# Selected configuration interaction with a rigorous bound on everything left out: 4 electrons in 5 orbitals of the triplet [BH]O[CH]O

The triplet CH₃BO₂ (SMILES [BH]O[CH]O, with its heavy atoms numbered from the left). Bond lengths in Å: C–H6 1.08. We keep 4 electrons in 5 localized ROHF/6-31G* orbitals of the triplet, and freeze the other 26. Filled in the mean field: 1 = σ(C–H6). Half filled: 2 = sp(B), 3 = p(C). Empty: 4 = p(B), 5 = σ*(C–H6). The exchange integrals (pq|pq) listed below are rounded up, to keep the repulsion positive.

H = Σ h_pq E_pq + ½ Σ (pq|rs) (E_pq E_rs − δ_qr E_ps), where E_pq = a†_p↑ a_q↑ + a†_p↓ a_q↓. It is defined by these rounded integrals, in units of 5 millihartree, with h_pq = h_qp and (pq|rs) = (qp|rs) = (rs|pq). Any others are zero.
h11 = −416, h22 = −180, h33 = −278, h44 = −167, h55 = −222, h12 = −1, h13 = −2, h15 = −24, h25 = −6, h34 = −12, h35 = −2, h45 = −1
(11|11) = 143, (11|22) = 35, (11|33) = 94, (11|44) = 42, (11|55) = 130, (22|22) = 104, (22|33) = 40, (22|44) = 83, (22|55) = 35, (33|33) = 103, (33|44) = 48, (33|55) = 91, (44|44) = 91, (44|55) = 41, (55|55) = 130
(12|12) = 1, (13|13) = 10, (14|14) = 1, (15|15) = 31, (23|23) = 1, (24|24) = 9, (25|25) = 1, (34|34) = 5, (35|35) = 6, (45|45) = 1
(11|13) = −1, (11|15) = 4, (11|25) = 3, (11|34) = 10, (11|35) = 1, (22|12) = 1, (22|15) = 3, (22|25) = −2, (22|34) = −9, (33|12) = 1, (33|13) = 3, (33|15) = 21, (33|25) = 1, (33|34) = 11, (33|35) = 1, (44|12) = 1, (44|15) = 4, (44|25) = −2, (44|34) = −8, (55|12) = −1, (55|13) = −1, (55|14) = −1, (55|15) = −1, (55|25) = 3, (55|34) = 10, (55|35) = 1
(12|15) = 1, (13|14) = 2, (13|15) = 1, (13|23) = 1, (13|34) = 1, (13|35) = 6, (13|45) = 1, (14|35) = 1, (15|25) = −1, (15|34) = 3, (15|35) = −2, (23|24) = −2, (23|35) = 1, (35|45) = 1

Proved bounds are rounded outwards, and the gaps between them come from the printed numbers. Means, estimates and other approximate numbers below are rounded one at a time, so a list of them can miss its exact total in the last digit, and one that shows as zero may just be small.

Let E be the lowest energy of 4 electrons with total spin 1. Diagonalizing H among a few configurations gives an upper bound, and second-order perturbation theory estimates what the others add. The aim is to turn that estimate into a lower bound, without using any matrix element between two of the others. Write n1 = E_11, T12 = E_12 + E_21 and so on.

## A cheap bound that depends only on the occupations

Let δn = n − (2, 1, 1, 0, 0), and let X_pq be δn_p for p = q and T_pq for p < q. Let W = ½ Σ (pq|rs) X_pq X_rs, summed over p ≤ q and r ≤ s. Then H − W is a one-electron operator, which is h plus the mean field's Hartree potential, less its Hartree energy and the self-interaction ½ Σ (pr|rq) E_pq:
H − W = −909 − 94 δn1 − 24 δn2 − 9.5 δn3 − 5.5 δn4 + 79.5 δn5 + 0.5 T12 − T13 − 0.5 T14 + 3.5 T15 − 2.5 T25 + 8 T34 − 0.5 T35 − T45
Completing the square on each T in W leaves a screened repulsion between the δn alone. Rounded, with its diagonal lowered until an exact Cholesky factorization shows that W − W′ is a sum of squares, it is
W′ = 53 δn1² + 40 δn2² + 33 δn3² + 35 δn4² + 47 δn5² + 61 δn1 δn2 + 66 δn1 δn3 + 66 δn1 δn4 + 97 δn1 δn5 + 58 δn2 δn3 + 62 δn2 δn4 + 62 δn2 δn5 + 63 δn3 δn4 + 66 δn3 δn5 + 65 δn4 δn5
Squaring a_p ± a_q and its adjoint shows that ±T_pq is at most n_p + n_q, at most 4 − n_p − n_q, and so at most 2. Bound each T in H − W by the first of these if the mean field puts fewer than two electrons in p and q, by the second if it puts more, and otherwise by 2. Then H ≥ M, where
M = −929.5 − 92.5 δn1 − 26 δn2 − 17 δn3 − 14.5 δn4 + 75.5 δn5 + W′

From here on, write the occupations in a row, and measure energies from that of the mean-field determinant 21100, which is −861. M is −68.5 there, so it is a poor bound by itself. But it is positive for most occupations, and only three of the 35 ways to occupy the orbitals with this spin have M ≤ 0:
21100: −68.5, 21010: −61, 20110: −44

## Completing the square on the coupling

Let P project on some chosen occupations, with all their spin couplings, and Q on the rest. Take an energy L below the M of all the rest, and let D = Q (M − L) Q and C = Q H P. Then
H − L = (D + C)† D⁻¹ (D + C) + Q (H − M) Q + [P (H − L) P − C† D⁻¹ C].
The first two terms are nonnegative, so E ≥ L whenever the small matrix in brackets is. That matrix is second-order perturbation theory, with M in its denominators in place of the true energies. In each round below, the matrix in brackets was checked to be positive in exact arithmetic, and the upper bound, which is the lowest eigenvalue of PHP rounded up, was checked too. We stop if the two bounds differ by less than 1 millihartree plus 12% of the upper bound's size. Start with P as the occupations just listed.

## Round 1

P has three states. The upper bound is −0.01, and the highest L that works is −4.23. The lowest eigenvector x of the matrix in brackets has its main weights of about 1.00 on 21100.
For the main occupations outside P, the table shows the length v of the part of Hx that has them, the mean energy H̄ of that part, and how much it lowers the energy of x in perturbation theory and in the bound. The table has up to ten of them, those for which its last column is largest.

| occupations | v | H̄ | M | v²/(H̄ − L) | v²/(M − L) |
| --- | --- | --- | --- | --- | --- |
| 21001 | 1.01 | 102.0 | 38 | 0.01 | 0.02 |
| 20101 | 1.00 | 164.0 | 58 | 0.01 | 0.02 |
| 12100 | 1.00 | 143.0 | 30 | 0.01 | 0.03 |
| 11110 | 1.39 | 159.0 | 31.5 | 0.01 | 0.05 |
| 11101 | 7.49 | 165.4 | 102.5 | 0.33 | 0.53 |
| 11011 | 3.64 | 255.8 | 109 | 0.05 | 0.12 |
| 11002 | 2.00 | 283.0 | 206 | 0.01 | 0.02 |
| 01210 | 1.94 | 305.0 | 164 | 0.01 | 0.02 |
| 01120 | 0.99 | 447.0 | 175.5 | 0.00 | 0.01 |
| 01102 | 31.00 | 373.0 | 279.5 | 2.55 | 3.39 |

Summed over everything outside P, with unrounded values, the energy of x is lowered by about 3.00 in perturbation theory and by 4.21 in the bound.
In the table, the difference is largest for 11101 and 01102, so move those into P.

## Round 2

P has seven states. The upper bound is −2.97, and the highest L that works is −3.26. The lowest eigenvector x of the matrix in brackets has its main weights of about 0.99 on 21100.

Summed over everything outside P, with unrounded values, the energy of x is lowered by about 0.12 in perturbation theory and by 0.29 in the bound.
The two bounds are now close, so stop here.

## Result

So −864.26 ≤ E ≤ −863.97 is proved for this Hamiltonian. The window is 0.29 wide (about 1.4 millihartree), against the 2.97 by which the upper bound lies below the mean-field determinant. Diagonalizing in floating point gives E ≈ −864.09, which isn't part of the proof.

# The same method for 4 electrons in 5 orbitals of the triplet [BH]O[CH]O with its C–H6 bond stretched to 1.45 Å

The triplet CH₃BO₂ (SMILES [BH]O[CH]O, with its heavy atoms numbered from the left), with its C–H6 bond stretched from 1.08 to 1.45 Å. We keep 4 electrons in 5 localized ROHF/6-31G* orbitals of the triplet, and freeze the other 26. Filled in the mean field: 1 = σ(C–H6). Half filled: 2 = sp(B), 3 = p(C). Empty: 4 = p(B), 5 = σ*(C–H6). The exchange integrals (pq|pq) listed below are rounded up, to keep the repulsion positive.

H = Σ h_pq E_pq + ½ Σ (pq|rs) (E_pq E_rs − δ_qr E_ps), where E_pq = a†_p↑ a_q↑ + a†_p↓ a_q↓. It is defined by these rounded integrals, in units of 5 millihartree, with h_pq = h_qp and (pq|rs) = (qp|rs) = (rs|pq). Any others are zero.
h11 = −356, h22 = −179, h33 = −263, h44 = −164, h55 = −245, h12 = −3, h13 = −6, h15 = −29, h23 = −1, h25 = −8, h34 = −9, h35 = −2, h45 = −2
(11|11) = 119, (11|22) = 34, (11|33) = 85, (11|44) = 40, (11|55) = 113, (22|22) = 104, (22|33) = 40, (22|44) = 83, (22|55) = 34, (33|33) = 105, (33|44) = 48, (33|55) = 84, (44|44) = 92, (44|55) = 40, (55|55) = 116
(12|12) = 1, (13|13) = 9, (14|14) = 1, (15|15) = 32, (23|23) = 1, (24|24) = 9, (25|25) = 1, (34|34) = 5, (35|35) = 6, (45|45) = 1
(11|14) = −1, (11|15) = 5, (11|25) = 4, (11|34) = 9, (11|35) = 2, (11|45) = 1, (22|12) = 1, (22|15) = 3, (22|25) = −4, (22|34) = −9, (22|35) = −1, (33|12) = 2, (33|13) = 6, (33|14) = 1, (33|15) = 23, (33|25) = 2, (33|34) = 11, (44|12) = 1, (44|15) = 5, (44|25) = −3, (44|34) = −8, (44|35) = −1, (44|45) = −1, (55|13) = −2, (55|14) = −1, (55|25) = 4, (55|34) = 9, (55|35) = 2, (55|45) = 1
(12|15) = 2, (13|14) = 2, (13|15) = 2, (13|23) = 1, (13|34) = 1, (13|35) = 6, (13|45) = 1, (14|15) = 1, (14|35) = 1, (15|34) = 4, (15|35) = −4, (15|45) = −1, (23|24) = −2, (23|35) = 1, (25|34) = 1, (35|45) = 1

Let E be the lowest energy of 4 electrons with total spin 1.

## A cheap bound that depends only on the occupations

Let δn = n − (2, 1, 1, 0, 0), and let X_pq be δn_p for p = q and T_pq for p < q. Let W = ½ Σ (pq|rs) X_pq X_rs, summed over p ≤ q and r ≤ s. Then H − W is a one-electron operator, which is h plus the mean field's Hartree potential, less its Hartree energy and the self-interaction ½ Σ (pr|rq) E_pq:
H − W = −816.5 − 80 δn1 − 25 δn2 − 11 δn3 − 7 δn4 + 21 δn5 − T12 − T13 − 0.5 T14 + 1.5 T15 − T23 − 3.5 T25 + 9 T34 − T35 − 0.5 T45
Completing the square on each T in W leaves a screened repulsion between the δn alone. Rounded, with its diagonal lowered until an exact Cholesky factorization shows that W − W′ is a sum of squares, it is
W′ = 42.5 δn1² + 38.5 δn2² + 34.5 δn3² + 34.5 δn4² + 38.5 δn5² + 58 δn1 δn2 + 68 δn1 δn3 + 59 δn1 δn4 + 79 δn1 δn5 + 53 δn2 δn3 + 60 δn2 δn4 + 61 δn2 δn5 + 58 δn3 δn4 + 71 δn3 δn5 + 63 δn4 δn5
Squaring a_p ± a_q and its adjoint shows that ±T_pq is at most n_p + n_q, at most 4 − n_p − n_q, and so at most 2. Bound each T in H − W by the first of these if the mean field puts fewer than two electrons in p and q, by the second if it puts more, and otherwise by 2. Then H ≥ M, where
M = −838 − 78 δn1 − 27.5 δn2 − 20 δn3 − 16.5 δn4 + 16 δn5 + W′

From here on, write the occupations in a row, and measure energies from that of the mean-field determinant 21100, which is −768. M is −70 there, so it is a poor bound by itself. But it is positive for most occupations, and only seven of the 35 ways to occupy the orbitals with this spin have M ≤ 0:
21100: −70, 21010: −55.5, 21001: −32, 20110: −46, 20101: −10.5, 20011: −11, 11200: −3

## Completing the square on the coupling

In each round below, the matrix in brackets was checked to be positive in exact arithmetic, and the upper bound, which is the lowest eigenvalue of PHP rounded up, was checked too. Start with P as the occupations just listed.

## Round 1

P has seven states. The upper bound is −0.04, and the highest L that works is −10.28. The lowest eigenvector x of the matrix in brackets has its main weights of about 0.99 on 21100.

| occupations | v | H̄ | M | v²/(H̄ − L) | v²/(M − L) |
| --- | --- | --- | --- | --- | --- |
| 11110 | 2.02 | 131.8 | 9.5 | 0.03 | 0.21 |
| 11101 | 7.58 | 92.4 | 26 | 0.56 | 1.58 |
| 11011 | 6.66 | 187.0 | 41.5 | 0.22 | 0.86 |
| 11002 | 3.87 | 153.0 | 59 | 0.09 | 0.22 |
| 02101 | 1.99 | 230.0 | 108.5 | 0.02 | 0.03 |
| 01210 | 2.62 | 248.0 | 92.5 | 0.03 | 0.07 |
| 01201 | 1.81 | 197.0 | 102 | 0.02 | 0.03 |
| 01111 | 1.48 | 235.2 | 115.5 | 0.01 | 0.02 |
| 01102 | 31.98 | 220.0 | 126 | 4.44 | 7.50 |
| 01012 | 2.26 | 271.0 | 142.5 | 0.02 | 0.03 |

Summed over everything outside P, with unrounded values, the energy of x is lowered by about 5.44 in perturbation theory and by 10.56 in the bound.
In the table, the difference is largest for 11101, 11011 and 01102, so move those into P.

## Round 2

P has 14 states. The upper bound is −5.43, and the highest L that works is −6.21. The lowest eigenvector x of the matrix in brackets has its main weights of about 0.97 on 21100 and 0.02 on 01102.

Summed over everything outside P, with unrounded values, the energy of x is lowered by about 0.30 in perturbation theory and by 0.86 in the bound.
The two bounds are now close, so stop here.

## Result

So −774.21 ≤ E ≤ −773.43 is proved for this Hamiltonian. The window is 0.78 wide (about 3.9 millihartree), against the 5.43 by which the upper bound lies below the mean-field determinant. Diagonalizing in floating point gives E ≈ −773.69, which isn't part of the proof.

# The same method for 6 electrons in 5 orbitals of malononitrile

Malononitrile (C₃H₂N₂, SMILES N#CCC#N, with its heavy atoms numbered from the left). Bond lengths in Å: N1–C2 1.14; C2–C3 1.45. We keep 6 electrons in 5 localized RHF/6-31G orbitals, and freeze the other 28. Filled in the mean field: 1 = σ(C2–C3), 2 = sp(N1), 3 = π(N1–C2). Empty: 4 = π*(N1–C2), 5 = σ*(C2–C3). The exchange integrals (pq|pq) listed below are rounded up, to keep the repulsion positive.

H = Σ h_pq E_pq + ½ Σ (pq|rs) (E_pq E_rs − δ_qr E_ps), where E_pq = a†_p↑ a_q↑ + a†_p↓ a_q↓. It is defined by these rounded integrals, in units of 5 millihartree, with h_pq = h_qp and (pq|rs) = (qp|rs) = (rs|pq). Any others are zero.
h11 = −568, h22 = −564, h33 = −541, h44 = −476, h55 = −346, h12 = 6, h15 = −52, h25 = −8, h34 = −23
(11|11) = 141, (11|22) = 49, (11|33) = 76, (11|44) = 85, (11|55) = 132, (22|22) = 154, (22|33) = 97, (22|44) = 101, (22|55) = 48, (33|33) = 105, (33|44) = 106, (33|55) = 73, (44|44) = 112, (44|55) = 82, (55|55) = 134
(12|12) = 1, (13|13) = 5, (14|14) = 7, (15|15) = 31, (23|23) = 9, (24|24) = 12, (25|25) = 1, (34|34) = 32, (35|35) = 3, (45|45) = 6
(11|12) = 2, (11|15) = 5, (11|25) = −2, (11|34) = −24, (22|12) = −1, (22|15) = 9, (22|25) = 7, (22|34) = 34, (33|12) = −1, (33|15) = 17, (33|25) = 3, (33|34) = 7, (44|12) = −1, (44|15) = 19, (44|25) = 3, (44|34) = 4, (55|12) = 2, (55|15) = −2, (55|25) = −2, (55|34) = −23
(12|15) = −1, (13|14) = −5, (13|23) = −1, (13|24) = 1, (13|35) = 3, (13|45) = −4, (14|24) = −2, (14|35) = −4, (14|45) = 5, (15|25) = 1, (15|34) = −7, (23|24) = 9, (23|45) = 1, (24|35) = 1, (24|45) = −1, (25|34) = 3, (35|45) = −4

Let E be the lowest energy of 6 electrons with total spin 0.

## A cheap bound that depends only on the occupations

Let δn = n − (2, 2, 2, 0, 0), and let X_pq be δn_p for p = q and T_pq for p < q. Let W = ½ Σ (pq|rs) X_pq X_rs, summed over p ≤ q and r ≤ s. Then H − W is a one-electron operator, which is h plus the mean field's Hartree potential, less its Hartree energy and the self-interaction ½ Σ (pr|rq) E_pq:
H − W = −2174 − 128.5 δn1 − 52.5 δn2 − 62 δn3 + 23.5 δn4 + 72.5 δn5 + 6.5 T12 + 4.5 T15 + 6.5 T25 + 5.5 T34
Completing the square on each T in W leaves a screened repulsion between the δn alone. Rounded, with its diagonal lowered until an exact Cholesky factorization shows that W − W′ is a sum of squares, it is
W′ = 59 δn1² + 47 δn2² + 44 δn3² + 46.5 δn4² + 55.5 δn5² + 75 δn1 δn2 + 82 δn1 δn3 + 88 δn1 δn4 + 111 δn1 δn5 + 73 δn2 δn3 + 78 δn2 δn4 + 75 δn2 δn5 + 89 δn3 δn4 + 82 δn3 δn5 + 89 δn4 δn5
Squaring a_p ± a_q and its adjoint shows that ±T_pq is at most n_p + n_q, at most 4 − n_p − n_q, and so at most 2. Bound each T in H − W by the first of these if the mean field puts fewer than two electrons in p and q, by the second if it puts more, and otherwise by 2. Then H ≥ M, where
M = −2207 − 122 δn1 − 46 δn2 − 62 δn3 + 23.5 δn4 + 72.5 δn5 + W′

From here on, write the occupations in a row, and measure energies from that of the mean-field determinant 22200, which is −2088. M is −119 there, so it is a poor bound by itself. But it is positive for most occupations, and only three of the 45 ways to occupy the orbitals with this spin have M ≤ 0:
22200: −119, 22110: −32, 21210: −34

## Completing the square on the coupling

In each round below, the matrix in brackets was checked to be positive in exact arithmetic, and the upper bound, which is the lowest eigenvalue of PHP rounded up, was checked too. Start with P as the occupations just listed.

## Round 1

P has three states. The upper bound is 0.00, and the highest L that works is −19.44. The lowest eigenvector x of the matrix in brackets has its main weights of about 1.00 on 22200.

| occupations | v | H̄ | M | v²/(H̄ − L) | v²/(M − L) |
| --- | --- | --- | --- | --- | --- |
| 22020 | 32.10 | 179.0 | 58 | 5.19 | 13.31 |
| 22002 | 3.14 | 411.0 | 220 | 0.02 | 0.04 |
| 21201 | 2.70 | 207.0 | 27 | 0.03 | 0.16 |
| 21111 | 5.22 | 326.9 | 116 | 0.08 | 0.20 |
| 20220 | 12.32 | 256.0 | 82 | 0.55 | 1.50 |
| 12201 | 3.08 | 238.0 | 79 | 0.04 | 0.10 |
| 12111 | 12.28 | 323.3 | 167 | 0.44 | 0.81 |
| 11220 | 2.80 | 234.0 | 131 | 0.03 | 0.05 |
| 02220 | 6.82 | 407.0 | 242 | 0.11 | 0.18 |
| 02202 | 30.99 | 425.0 | 284 | 2.16 | 3.16 |

Summed over everything outside P, with unrounded values, the energy of x is lowered by about 8.66 in perturbation theory and by 19.51 in the bound.
In the table, the difference is largest for 22020, so move that into P.

## Round 2

P has four states. The upper bound is −5.55, and the highest L that works is −11.37. The lowest eigenvector x of the matrix in brackets has its main weights of about 0.97 on 22200 and 0.03 on 22020.

| occupations | v | H̄ | M | v²/(H̄ − L) | v²/(M − L) |
| --- | --- | --- | --- | --- | --- |
| 22002 | 2.10 | 411.0 | 220 | 0.01 | 0.02 |
| 21201 | 2.71 | 207.0 | 27 | 0.03 | 0.19 |
| 21111 | 4.54 | 324.0 | 116 | 0.06 | 0.16 |
| 20220 | 10.62 | 256.0 | 82 | 0.42 | 1.21 |
| 12201 | 2.96 | 238.0 | 79 | 0.04 | 0.10 |
| 12111 | 11.55 | 307.1 | 167 | 0.42 | 0.75 |
| 11220 | 2.55 | 234.0 | 131 | 0.03 | 0.05 |
| 02220 | 5.99 | 407.0 | 242 | 0.09 | 0.14 |
| 02202 | 30.60 | 425.0 | 284 | 2.15 | 3.17 |
| 02022 | 4.97 | 602.0 | 465 | 0.04 | 0.05 |

Summed over everything outside P, with unrounded values, the energy of x is lowered by about 3.29 in perturbation theory and by 5.85 in the bound.
In the table, the difference is largest for 20220, 12111 and 02202, so move those into P.

## Round 3

P has eight states. The upper bound is −8.54, and the highest L that works is −9.38. The lowest eigenvector x of the matrix in brackets has its main weights of about 0.96 on 22200 and 0.03 on 22020.

Summed over everything outside P, with unrounded values, the energy of x is lowered by about 0.37 in perturbation theory and by 0.83 in the bound.
The two bounds are now close, so stop here.

## Result

So −2097.38 ≤ E ≤ −2096.54 is proved for this Hamiltonian. The window is 0.84 wide (about 4.2 millihartree), against the 8.54 by which the upper bound lies below the mean-field determinant. Diagonalizing in floating point gives E ≈ −2096.96, which isn't part of the proof.